Raising a lower bound with cutting planes, one fixed square at a time: 4 electrons in 4 orbitals of cyanamide with its C–N3 bond stretched to 2.25 Å

Cyanamide (CH₂N₂, SMILES NC#N, with its heavy atoms numbered from the left), with its C–N3 bond stretched from 1.15 to 2.25 Å. Its heavy atoms lie in the xy plane. We keep 4 electrons in 4 localized RHF/6-31G orbitals, and freeze the other 18. Filled in the mean field: 1 = sp(C), 2 = πz(C–N3). Empty: 3 = πz*(C–N3), 4 = p(N3).

Let a_p and b_p remove an up and a down electron from orbital p, and E_pq = a_p†a_q + b_p†b_q. Then H = Σ h_pq E_pq + ½ Σ (pq|rs) (E_pq E_rs − δ_qr E_ps) is defined by these rounded integrals, with h_pq = h_qp and (pq|rs) = (qp|rs) = (rs|pq). Any others are set to zero. That can drop small repulsion integrals, apart from their mean field, which we add to h. With that and the rounding, this H is only a model of the active space. Energies are in millihartree.
h11 = −1929, h22 = −1376, h33 = −1410, h44 = −1293, h14 = −50, h23 = −152
(11|11) = 625, (11|22) = 372, (11|33) = 445, (11|44) = 320, (22|22) = 408, (22|33) = 410, (22|44) = 454, (33|33) = 452, (33|44) = 414, (44|44) = 719
(12|12) = 41, (13|13) = 58, (14|14) = 34, (23|23) = 182, (24|24) = 21, (34|34) = 18
(11|14) = 73, (11|23) = 127, (22|14) = −11, (22|23) = −56, (33|14) = 17, (33|23) = 15, (44|14) = −73, (44|23) = −177
(12|13) = 46, (12|24) = 2, (12|34) = 15, (13|24) = 10, (13|34) = 12, (14|23) = 65, (24|34) = −14

E₀ is the lowest energy of this finite-basis H for N↑ = 2 up and N↓ = 2 down electrons. Write u_p = a_p†a_p and d_p = b_p†b_p for the occupations. ⟨H⟩ is linear in the moments, the expectation values of normal-ordered products, which make up the reduced density matrices (RDMs). As H is real, we can take the state to be real, so that a product and its adjoint have the same moment. We also average every state over exchanging up and down, so that ⟨d1⟩ = ⟨u1⟩ and so on. Minimizing ⟨H⟩ over all values of the moments that meet a chosen set of necessary conditions is a semidefinite program, and gives a lower bound (the variational 2-RDM method, or bootstrap).

The N-representability conditions that we impose are:
- Sum rules: ⟨(N↑ − 2)X⟩ = ⟨(N↓ − 2)X⟩ = 0, where X is 1, a_p†a_q or b_p†b_q.
- Box bounds: a product of occupations has a moment between 0 and 1, and any other moment is within ±0.5.
- ⟨A†A⟩ ≥ 0 for each single operator A that is a product of one or two creators or annihilators.
- The square O†O has ⟨O†O⟩ ≥ 0 for every real combination O of the operators in a chosen basis, so that their moment matrix ⟨A†B⟩ is positive semidefinite. It has a block for each way of changing N↑ and N↓, up to exchanging them: a†a (with b†b and 1), a†b, aa, ba, a†a†, a†b†, a and a†. Complete blocks give the P (pair), Q (hole pair) and G (particle–hole) conditions.

This H is small enough to diagonalize, so we do that first. To make a trial state, we take the main kets of the exact lowest state, and optimize and round their amplitudes. This trial state, which we don't normalize, gives an upper bound. In its kets, pq creates the singlet pair a_p†b_q† + a_q†b_p†, and pp creates a_p†b_p†.
ψ = 50|11 22⟩ − 27|11 33⟩ + 7|11 23⟩ − 4|14 22⟩ − 4|14 23⟩ − 2|13 24⟩ − |22 44⟩
Its energy is U ≈ −4286.389, and its correlation energy, counted from its first ket, is 115. The orbitals hold 1.98, 1.53, 0.47 and 0.02 electrons. By the gap we mean U minus the lower bound, and by a gain or loss a rise or fall of the lower bound. We also solve with complete blocks beforehand, and use that bound and E₀ to judge our progress and decide when to stop.

We start with the operators that act only within orbitals {1, 4} or {2, 3}:
Complete blocks: a, a†
Block a†a: 1, u1, a1†a4, u2, a2†a3, a3†a2, u3, a4†a1, u4, d1, b1†b4, d2, b2†b3, b3†b2, d3, b4†b1, d4
Block a†b: a1†b1, a1†b4, a2†b2, a2†b3, a3†b2, a3†b3, a4†b1, a4†b4
Block aa: a4a1, a3a2
Block ba: b1a1, b4a1, b2a2, b3a2, b2a3, b3a3, b1a4, b4a4
Block a†a†: a1†a4†, a2†a3†
Block a†b†: a1†b1†, a1†b4†, a2†b2†, a2†b3†, a3†b2†, a3†b3†, a4†b1†, a4†b4†
The bound is then −4335.9.

Instead of enlarging the basis, we now add cutting planes: single conditions ⟨O†O⟩ ≥ 0, in which O has up to 3 terms with fixed coefficients. The most violated cut on a few operators is the lowest eigenvector of their moment matrix at the minimizer. We also try 1 − θ times that matrix plus θ times the trial state's, which favours an O that nearly annihilates ψ. The eigenvectors are scaled and rounded to integers.

If the square averages to −v at the minimizer and to s in ψ, then moving the minimizer a fraction v/(v + s) of the way to ψ satisfies the cut. So its gain has the ceiling gap × v/(v + s). At each step we search all the operators, in the basis or not, for small sets that give a violated cut, and shortlist up to ten by cheap estimates that use ψ. We make their cuts for θ = 0, 0.5, 0.8 and 0.95, and discard any that the minimizer satisfies. We try the rest by solving again, and keep the best. Those that we show or work through are picked afterwards: the winner, and a random sample that favours cuts from the same set. Choices are made before rounding, and ties or very near ties are broken arbitrarily. Gains, losses and computed bounds follow from the rounded gaps, so a very small gain or loss shows as zero. Moments, matrix entries, weights and other diagnostics are each rounded from unrounded values, so they can disagree in the last digits, or show as zero when small. Numbers are computed in floating point unless they are called proved. Proved bounds are rounded outwards, and the windows between them come from the printed numbers, as do percentages. By the minimizer we mean the optimal moments, taken near their analytic centre if they aren't unique.

The dual solution is a certificate: it writes ⟨H⟩ as the bound plus nonnegative terms, such as weighted squares. A term's slack is its value in ψ, so the slacks add up to the gap and show where the bound, or ψ, falls short. In a tight certificate, an operator's square can therefore have a large weight only if the operator nearly annihilates ψ. A certificate's split into squares isn't unique, so squares that we quote in different places can come from different splits.

Step 1. The gap is 49.5. We try 7 cuts, and show 5.
Terms with most slack, taking at most one from each block: the square of a1†b1 + 0.8 a1†b4 − 0.69 a2†b3 − 0.27 a4†b4 + … with weight 120 has 16; the square of u1 + d1 + 0.76 u3 − 3.05 + … with weight 195 has 16.
The minimizer has ⟨a1†b2†b1a3⟩ = −0.12 (0.00 in ψ; coefficient 184 in ⟨H⟩, counting every term with this moment) and ⟨d1a2†a3⟩ = −0.04 (0.05 in ψ; coefficient 508 in ⟨H⟩). For A = a1†b2†, B = a1†b3† and C = a3†b1†,
⟨A†A⟩ = 1 − ⟨u1⟩ − ⟨u2⟩ + ⟨u1d2⟩ = 0.03
⟨A†B⟩ = −⟨a2†a3⟩ + ⟨d1a2†a3⟩ = −0.11, ⟨B†B⟩ = 1 − ⟨u1⟩ − ⟨u3⟩ + ⟨u1d3⟩ = 0.07
⟨A†C⟩ = ⟨a1†b2†b1a3⟩ = −0.12, ⟨B†C⟩ = ⟨a1†b3†b1a3⟩ = −0.05, ⟨C†C⟩ = 1 − ⟨u1⟩ − ⟨u3⟩ + ⟨u1d3⟩ = 0.07
In ψ, these entries are 0.006; −0.005, 0.007; −0.002, −0.002, 0.007.
θ | O | ⟨O†O⟩ | in ψ | ceiling | gain
0 | A + B + C | −0.39 | 0.002 | 49 | 19.1
0.95 | 3A + 2B + 2C | −2.3 | 0.01 | 49 | 21.9
0.95 | a1†b2 − a1†b3 | −0.15 | 0.001 | 49 | 13.7
0 | b4a2 − b4a3 + b2a4 | −0.41 | 0.002 | 49 | 8.1
0 | a1†b3† + a2†b1† + a3†b1† | −0.39 | 0.002 | 49 | 19.1
We keep the square of 3 a1†b2† + 2 a1†b3† + 2 a3†b1†. Since a3†b1† puts an electron into the nearly full sp(C), it nearly annihilates ψ, and its square averages to only 0.0073 there.

Step 2. The gap is 27.62. We try 16 cuts, and show 6.
The minimizer has ⟨a1†b2†b3a4⟩ = −0.17 (−0.06 in ψ; coefficient 260 in ⟨H⟩) and ⟨d1a2†a3⟩ = 0.01 (0.05 in ψ; coefficient 508 in ⟨H⟩). For A = a1†b3, B = a1†b2 and C = a4†b2,
⟨A†A⟩ = ⟨u3⟩ − ⟨u1d3⟩ = 0.029
⟨A†B⟩ = ⟨a2†a3⟩ − ⟨d1a2†a3⟩ = 0.045, ⟨B†B⟩ = ⟨u2⟩ − ⟨u1d2⟩ = 0
⟨A†C⟩ = −⟨a1†b2†b3a4⟩ = 0.17, ⟨B†C⟩ = −⟨d2a1†a4⟩ = 0.03, ⟨C†C⟩ = ⟨u2⟩ − ⟨u2d4⟩ = 0.58
In ψ, these entries are 0.0047; 0.0047, 0.0062; 0.059, 0.0616, 0.76.
θ | O | ⟨O†O⟩ | in ψ | ceiling | gain
0 | 4A − 3B − C | −1.2 | 0.68 | 17.6 | 2.48
0.5 | 7B − 7A + C | −4.4 | 0.87 | 23.1 | 2.77
0.8 | B − A | −0.061 | 0.0015 | 27.0 | 1.53
0.8 | b4a2 − b4a3 − b3a4 | −0.16 | 0.014 | 25.4 | 2.13
0.5 | 3 a1†b2† + 3 a2†b1† + a3†b4† | −1.2 | 0.42 | 20.5 | 3.66
0.95 | 9 a1†b2† + 3 a2†b1† + a4†b3† | −1.2 | 0.31 | 21.9 | 0.59
We keep the square of 3 a1†b2† + 3 a2†b1† + a3†b4†. Since a2†b1† puts an electron into the nearly full sp(C), it nearly annihilates ψ, and its square averages to only 0.0059 there.

Step 3. The gap is 23.96. We try 12 cuts, and show 4.
Terms with most slack: the square of u1 + d1 + 0.9 u3 − 3.24 + … with weight 156 has 10; the square of a1†b4 − 0.6 a4†b4 − 0.51 a2†b3 − 0.24 a1†b1 + … with weight 85 has 3.8.
The minimizer has ⟨a2†b4†b3a4⟩ = 0.09 (0.00 in ψ; coefficient −56 in ⟨H⟩) and ⟨d4a2†a3⟩ = 0.05 (0.00 in ψ; coefficient −708 in ⟨H⟩). For A = b4a2, B = b4a3 and C = b2a4,
⟨A†A⟩ = ⟨u2d4⟩ = 0.04
⟨A†B⟩ = ⟨d4a2†a3⟩ = 0.05, ⟨B†B⟩ = ⟨u3d4⟩ = 0.09
⟨A†C⟩ = ⟨a2†b4†b2a4⟩ = −0.044, ⟨B†C⟩ = ⟨a2†b4†b3a4⟩ = 0.09, ⟨C†C⟩ = ⟨u2d4⟩ = 0.04
In ψ, these entries are 0.007; 0.005, 0.006; −0.002, 0.002, 0.007.
θ | O | ⟨O†O⟩ | in ψ | ceiling | gain
0 | A − B + C | −0.20 | 0.002 | 23.7 | 2.23
0 | 2 a1†b2 − a1†b3 | −0.14 | 0.011 | 22.2 | 1.55
0.5 | 2 a1†b2 − a1†b3 + a2†b4 | −0.25 | 0.015 | 22.6 | 1.17
0.8 | 11 a1†b3† + 10 a1†b2† + a3†b4† | −4.6 | 0.52 | 21.5 | 0.68
We keep the square of b4a2 − b4a3 + b2a4.

Step 4. The gap is 21.73. We try 21 cuts, and show 8.
The minimizer has ⟨a1†a3†a4a2⟩ = −0.09 (−0.02 in ψ; coefficient −200 in ⟨H⟩) and ⟨a1†b3†b4a2⟩ = −0.07 (−0.02 in ψ; coefficient 60 in ⟨H⟩). For A = a1†a2, B = a4†a3 and C = b4†b3,
⟨A†A⟩ = ⟨u2⟩ − ⟨u1u2⟩ = 0.0328
⟨A†B⟩ = ⟨a1†a3†a4a2⟩ = −0.087, ⟨B†B⟩ = ⟨u3⟩ − ⟨u3u4⟩ = 0.205
⟨A†C⟩ = ⟨a1†b3†b4a2⟩ = −0.0691, ⟨B†C⟩ = ⟨a3†b4†b3a4⟩ = −0.04, ⟨C†C⟩ = ⟨u3⟩ − ⟨u3u4⟩ = 0.205
In ψ, these entries are 0.0109; −0.025, 0.234; −0.016, 0.005, 0.234.
θ | O | ⟨O†O⟩ | in ψ | ceiling | gain
0 | 5A + 2B + 2C | −1.0 | 1.4 | 9.1 | 1.09
0.5 | 4A + B + C | −0.39 | 0.32 | 11.9 | 0.69
0.8 | 6A + B + C | −0.36 | 0.38 | 10.6 | 0.17
0.95 | 8A + B + C | −0.068 | 0.52 | 2.51 | 0.00
0.8 | 6 b1†b2 + a4†a3 + b4†b3 | −0.36 | 0.38 | 10.6 | 0.17
0.5 | 9 a1†b2 − 5 a1†b3 + a2†b1 | −1.9 | 0.42 | 17.8 | 0.71
0.5 | 4 b4a3 + 4 b3a4 + b2a1 | −0.92 | 0.39 | 15.3 | 0.74
0.5 | 4 b4a3 + 4 b3a4 + b1a2 | −0.92 | 0.39 | 15.3 | 0.74
We keep the square of 5 a1†a2 + 2 a4†a3 + 2 b4†b3.

Step 5. The gap is 20.64. We try 18 cuts, and show 5.
Slack in each block or other part of the certificate, leaving out any that rounds to zero: single operators 0.2, a†a 10.7, cuts 5.0, a†b 1.6, ba 0.8, a†a† 0.1, a†b† 2.2.
The minimizer has ⟨a2†b4†b3a4⟩ = 0.05 (0.00 in ψ; coefficient −56 in ⟨H⟩) and ⟨a3†b4†b3a4⟩ = −0.04 (0.00 in ψ; coefficient 36 in ⟨H⟩). For A = b4a2, B = b4a3 and C = b3a4,
⟨A†A⟩ = ⟨u2d4⟩ = 0.063
⟨A†B⟩ = ⟨d4a2†a3⟩ = 0.047, ⟨B†B⟩ = ⟨u3d4⟩ = 0.044
⟨A†C⟩ = ⟨a2†b4†b3a4⟩ = 0.054, ⟨B†C⟩ = ⟨a3†b4†b3a4⟩ = −0.039, ⟨C†C⟩ = ⟨u3d4⟩ = 0.04
In ψ, these entries are 0.0073; 0.0047, 0.0059; 0.00235, 0.0047, 0.0059.
θ | O | ⟨O†O⟩ | in ψ | ceiling | gain
0 | A − B − C | −0.13 | 0.014 | 18.6 | 0.83
0.95 | 2A − 2B − C | −0.28 | 0.031 | 18.6 | 0.82
0.95 | 18 a1†a3 + b4†b2 | −3.1 | 0.46 | 18.0 | 0.23
0 | 6 b1†b3 + a4†a2 | −0.62 | 0.49 | 11.5 | 0.34
0.5 | 4 b3a4 + 3 b4a3 + b2a1 | −1.0 | 0.37 | 15.1 | 0.77
We keep the square of b4a2 − b4a3 − b3a4.

Step 6. The gap is 19.81. We try 24 cuts, and show 8.
The minimizer has ⟨a1†b2†b4a3⟩ = −0.11 (−0.03 in ψ; coefficient 40 in ⟨H⟩) and ⟨a1†b3†b1a3⟩ = 0.024 (−0.002 in ψ; coefficient 116 in ⟨H⟩). For A = a1†a3, B = b1†b3 and C = b4†b2,
⟨A†A⟩ = ⟨u3⟩ − ⟨u1u3⟩ = 0.003
⟨A†B⟩ = ⟨a1†b3†b1a3⟩ = 0.024, ⟨B†B⟩ = ⟨u3⟩ − ⟨u1u3⟩ = 0.003
⟨A†C⟩ = ⟨a1†b2†b4a3⟩ = −0.11, ⟨B†C⟩ = ⟨a1†a2†a4a3⟩ = 0.042, ⟨C†C⟩ = ⟨u2⟩ − ⟨u2u4⟩ = 0.70
In ψ, these entries are 0.0023; −0.00235, 0.0023; −0.0293, 0.029, 0.755.
θ | O | ⟨O†O⟩ | in ψ | ceiling | gain
0 | 4A − 3B + C | −0.93 | 0.46 | 13.3 | 0.26
0.5 | 6A − 5B + C | −2.3 | 0.39 | 16.9 | 0.27
0.8 | 8A − 7B + C | −4.0 | 0.40 | 18.0 | 0.24
0.95 | 12A − 8B + C | −6.6 | 0.52 | 18.4 | 0.23
0.8 | 2 a1†a3 − 2 b1†b3 − a1†a2 | −0.32 | 0.030 | 18.1 | 0.19
0 | 6 a1†a3 + b4†b2 | −0.51 | 0.49 | 10.1 | 0.17
0 | 4 a1†b2 − 2 a1†b3 + a4†b3 | −0.39 | 0.17 | 13.8 | 0.87
0.5 | 10 a1†b2 − a4†b2 | −0.53 | 0.14 | 15.7 | 0.16
We keep the square of 4 a1†b2 − 2 a1†b3 + a4†b3.

Step 7. The gap is 18.94. We try 17 cuts, and show 8.
The minimizer has ⟨a1†b2†b1a3⟩ = −0.04 (0.00 in ψ; coefficient 184 in ⟨H⟩) and ⟨a1†a3†a4a2⟩ = −0.07 (−0.02 in ψ; coefficient −200 in ⟨H⟩). For A = a1†a2, B = b1†b3 and C = a4†a3,
⟨A†A⟩ = ⟨u2⟩ − ⟨u1u2⟩ = 0.0337
⟨A†B⟩ = ⟨a1†b2†b1a3⟩ = −0.0439, ⟨B†B⟩ = ⟨u3⟩ − ⟨u1u3⟩ = 0.0107
⟨A†C⟩ = ⟨a1†a3†a4a2⟩ = −0.073, ⟨B†C⟩ = ⟨a1†b3†b4a3⟩ = −0.026, ⟨C†C⟩ = ⟨u3⟩ − ⟨u3u4⟩ = 0.218
In ψ, these entries are 0.01086; −0.00235, 0.00235; −0.0246, −0.0041, 0.234.
θ | O | ⟨O†O⟩ | in ψ | ceiling | gain
0 | 2A + 2B + C | −0.35 | 0.15 | 13.3 | 0.88
0.5 | 3A + 3B + C | −0.77 | 0.14 | 16.0 | 0.93
0.8 | 5B + 4A + C | −1.6 | 0.13 | 17.5 | 0.78
0.95 | 9B + 5A + C | −3.2 | 0.16 | 18.0 | 0.58
0.8 | a1†a2 − a1†a3 + b1†b3 | −0.12 | 0.011 | 17.3 | 0.41
0.8 | a1†a3 + b1†b2 − b1†b3 | −0.12 | 0.011 | 17.3 | 0.41
0 | 2 a1†a3 + 2 b1†b2 + b4†b3 | −0.35 | 0.15 | 13.3 | 0.88
0.5 | 5 a1†b3† + 5 a2†b1† + a3†b4† | −1.8 | 0.34 | 15.9 | 0.60
We keep the square of 3 a1†a2 + 3 b1†b3 + a4†a3.

Step 8. The gap is 18.01. We try 17 cuts, and show 9.
The minimizer has ⟨a1†b2†b4a3⟩ = −0.10 (−0.03 in ψ; coefficient 40 in ⟨H⟩) and ⟨u3⟩ = 0.224 (0.235 in ψ). For A = b1†b3 and B = a4†a2,
⟨A†A⟩ = ⟨u3⟩ − ⟨u1u3⟩ = 0.0053
⟨A†B⟩ = ⟨a1†b2†b4a3⟩ = −0.103, ⟨B†B⟩ = ⟨u2⟩ − ⟨u2u4⟩ = 0.72
In ψ, these entries are 0.00235; −0.02934, 0.755.
θ | O | ⟨O†O⟩ | in ψ | ceiling | gain
0 | 6A + B | −0.33 | 0.49 | 7.2 | 0.07
0.5 | 10A + B | −0.81 | 0.40 | 12.1 | 0.08
0.8 | 14A + B | −1.1 | 0.39 | 13.3 | 0.04
0.95 | 19A + B | −1.3 | 0.49 | 13.1 | 0.02
0 | a1†a3 + b1†b3 | −0.016 | 0 | 18.0 | 0.05
0.5 | 10 a1†a3 + b4†b2 | −0.81 | 0.40 | 12.1 | 0.08
0.5 | 11 a1†b2 − 9 a1†b3 + a2†b1 | −1.2 | 0.43 | 13.3 | 0.21
0.95 | 3 a1†b2 − 3 a1†b3 + a2†b4 | −0.17 | 0.018 | 16.3 | 0.35
0.8 | 20 a1†b2† + 2 a4†b3† + a3†b4† | −0.14 | 0.29 | 5.9 | 0.00
We keep the square of 3 a1†b2 − 3 a1†b3 + a2†b4.

Step 9. The gap is 17.66. We try 18 cuts, and show 6.
Terms with most slack: the square of u1 + d1 + 0.81 a2†a3 − 3.05 + … with weight 170 has 6.0; the square of a1†a2 + 0.4 a4†a3 + 0.4 b4†b3 with weight 43 has 2.3.
The minimizer has ⟨a1†a3†a4a2⟩ = −0.07 (−0.02 in ψ; coefficient −200 in ⟨H⟩) and ⟨a1†b3†b4a2⟩ = −0.050 (−0.016 in ψ; coefficient 60 in ⟨H⟩). For A = a1†a2, B = a4†a3 and C = b4†b3,
⟨A†A⟩ = ⟨u2⟩ − ⟨u1u2⟩ = 0.0270
⟨A†B⟩ = ⟨a1†a3†a4a2⟩ = −0.068, ⟨B†B⟩ = ⟨u3⟩ − ⟨u3u4⟩ = 0.213
⟨A†C⟩ = ⟨a1†b3†b4a2⟩ = −0.050, ⟨B†C⟩ = ⟨a3†b4†b3a4⟩ = −0.002, ⟨C†C⟩ = ⟨u3⟩ − ⟨u3u4⟩ = 0.21
In ψ, these entries are 0.0109; −0.0246, 0.234; −0.0164, 0.005, 0.23.
θ | O | ⟨O†O⟩ | in ψ | ceiling | gain
0 | 9A + 3B + 2C | −0.55 | 2.1 | 3.7 | 0.29
0.5 | 9A + 2B + C | −0.11 | 0.89 | 1.94 | 0.00
0 | 9 b1†b2 + 3 b4†b3 + 2 a4†a3 | −0.55 | 2.1 | 3.7 | 0.29
0 | 8 a1†b2 − 6 a3†b4 − a4†b2 | −1.2 | 0.39 | 13.3 | 0.05
0.8 | 18 a4a2 + 3 a3a1 − 2 a2a1 | −0.70 | 0.23 | 13.3 | 0.00
0.95 | 14 a1†a2† + 7 a1†a3† + a2†a4† | −0.61 | 0.017 | 17.2 | 0.01
We keep the square of 9 a1†a2 + 3 a4†a3 + 2 b4†b3.

Step 10. The gap is 17.37. We try 22 cuts, and show 8.
The minimizer has ⟨a1†b2†b4a3⟩ = −0.10 (−0.03 in ψ; coefficient 40 in ⟨H⟩) and ⟨u3⟩ = 0.222 (0.235 in ψ). For A = a1†a3 and B = b4†b2,
⟨A†A⟩ = ⟨u3⟩ − ⟨u1u3⟩ = 0.0060
⟨A†B⟩ = ⟨a1†b2†b4a3⟩ = −0.0985, ⟨B†B⟩ = ⟨u2⟩ − ⟨u2u4⟩ = 0.73
In ψ, these entries are 0.00235; −0.0293, 0.755.
θ | O | ⟨O†O⟩ | in ψ | ceiling | gain
0 | 7A + B | −0.36 | 0.46 | 7.6 | 0.09
0.5 | 10A + B | −0.64 | 0.40 | 10.7 | 0.09
0.8 | 15A + B | −0.88 | 0.40 | 11.9 | 0.04
0.95 | 19A + B | −0.85 | 0.49 | 11.0 | 0.02
0.8 | 2 a1†a3 + 2 b1†b3 + a2†a4 | −0.14 | 0.002 | 17.1 | 0.13
0.8 | 2 a1†a3 + 2 b1†b3 + b2†b4 | −0.14 | 0.002 | 17.1 | 0.13
0.5 | 6 a4a3 − 4 a4a2 − a3a1 | −0.57 | 0.071 | 15.4 | 0.21
0.95 | 13 a1†a2† + 6 a1†a3† + a2†a4† | −1.6 | 0.01 | 17.3 | 0.14
We keep the square of 6 a4a3 − 4 a4a2 − a3a1.

Step 11. The gap is 17.16. We try 17 cuts, and show 4.
The minimizer has ⟨a1†a3†a4a2⟩ = −0.06 (−0.02 in ψ; coefficient −200 in ⟨H⟩) and ⟨u2a1†a4⟩ = −0.11 (−0.07 in ψ; coefficient −52 in ⟨H⟩). For A = a4a2, B = a3a1 and C = a2a1,
⟨A†A⟩ = ⟨u2u4⟩ = 0.0320
⟨A†B⟩ = ⟨a1†a3†a4a2⟩ = −0.0637, ⟨B†B⟩ = ⟨u1u3⟩ = 0.212
⟨A†C⟩ = −⟨u2a1†a4⟩ = 0.1068, ⟨B†C⟩ = ⟨u1a2†a3⟩ = 0.038, ⟨C†C⟩ = ⟨u1u2⟩ = 0.73
In ψ, these entries are 0.0097; −0.0246, 0.233; 0.0657, 0.052, 0.754.
θ | O | ⟨O†O⟩ | in ψ | ceiling | gain
0 | 6A + 2B − C | −0.23 | 0.45 | 5.8 | 0.27
0.5 | 8A + 2B − C | −0.27 | 0.26 | 8.7 | 0.16
0 | 6 b1†b2 + 2 b4†b3 − b4†b2 | −0.22 | 0.49 | 5.3 | 0.18
0 | 2 a1†b2 − 2 a3†b4 − a1†b3 | −0.14 | 0.035 | 13.7 | 0.06
We keep the square of 6 a4a2 + 2 a3a1 − a2a1. To see why a4a2 and a2a1 go together, note that a4a2|14 22⟩ = −a2a1|11 22⟩. These kets have amplitudes −4 and 50 in ψ, so they cancel in a4a2 − 0.08 a2a1. Its square averages to 0.0040 in ψ, against 0.010 for a4a2 alone.

Steps 12 to 18, showing only what we keep:
step | gap | θ | O | ⟨O†O⟩ | in ψ | ceiling | gain
12 | 16.89 | 0.5 | 18 b1†b3 + 2 a4†a2 + a3†a1 | −4.0 | 2.4 | 10.6 | 0.47
13 | 16.42 | 0.5 | 11 a1†b2 + a2†b1 − a4†b2 | −1.4 | 0.38 | 12.9 | 0.28
14 | 16.14 | 0 | 9 a1†b3† + 7 a1†b2† + a3†b4† | −0.66 | 0.56 | 8.7 | 0.19
15 | 15.95 | 0.5 | 10 b1†b3 − 5 b1†b2 + a4†a2 | −0.72 | 0.40 | 10.3 | 0.33
16 | 15.62 | 0 | 9 a2†b1† + 6 a1†b2† + 2 a3†b4† | −0.44 | 1.4 | 3.7 | 0.28
17 | 15.34 | 0 | 8 a4a2 + 2 a3a1 − a2a1 | −0.14 | 0.26 | 5.4 | 0.07
18 | 15.27 | 0 | 29 a4a2 + 9 a3a1 − 4 a2a1 | −0.55 | 7.2 | 1.08 | 0.10

With 18 cuts, the bound is −4301.56 and the gap is 15.17. We stop here, because our limited search finds no candidate that gains much, though a wider one might. These are the cuts' weights in the final certificate, and what each is now worth:
step | gain when added | weight now | loss if removed now
1 | 21.9 | 11 | 1.83
2 | 3.66 | 0 | 0.00
3 | 2.23 | 18 | 1.74
4 | 1.09 | 0 | 0.00
5 | 0.83 | 4.8 | 0.02
6 | 0.87 | 7.2 | 1.07
7 | 0.93 | 3.8 | 0.36
8 | 0.35 | 2.5 | 0.13
9 | 0.29 | 0 | 0.00
10 | 0.21 | 0.58 | 0.05
11 | 0.27 | 0 | 0.00
12 | 0.47 | 0.035 | 0.01
13 | 0.28 | 0.29 | 0.17
14 | 0.19 | 0.48 | 0.12
15 | 0.33 | 1.3 | 0.63
16 | 0.28 | 0.72 | 0.29
17 | 0.07 | 0 | 0.00
18 | 0.10 | 0.19 | 0.10
Putting the cuts' terms into the basis instead (26 more operators), so that the solver can choose the coefficients, leaves a gap of 9.57.

Completing every block, which gives all of P, Q and G, would leave a gap of 8.50. Adding the T1 and T2 conditions as well, ⟨O†O + OO†⟩ ≥ 0 for every cubic O, would leave 2.317.

The sum-of-squares certificate for the conditions that we chose, rounded to rational numbers and verified in exact arithmetic, proves E₀ ≥ −4301.57.

With the trial state, we have proved −4301.57 ≤ E₀ ≤ −4286.38, a window of 15.19, or 13% of ψ's correlation energy. Our earlier diagonalization gave E₀ ≈ −4288.43, so the lower bound is off by 13.14 and the upper by 2.05.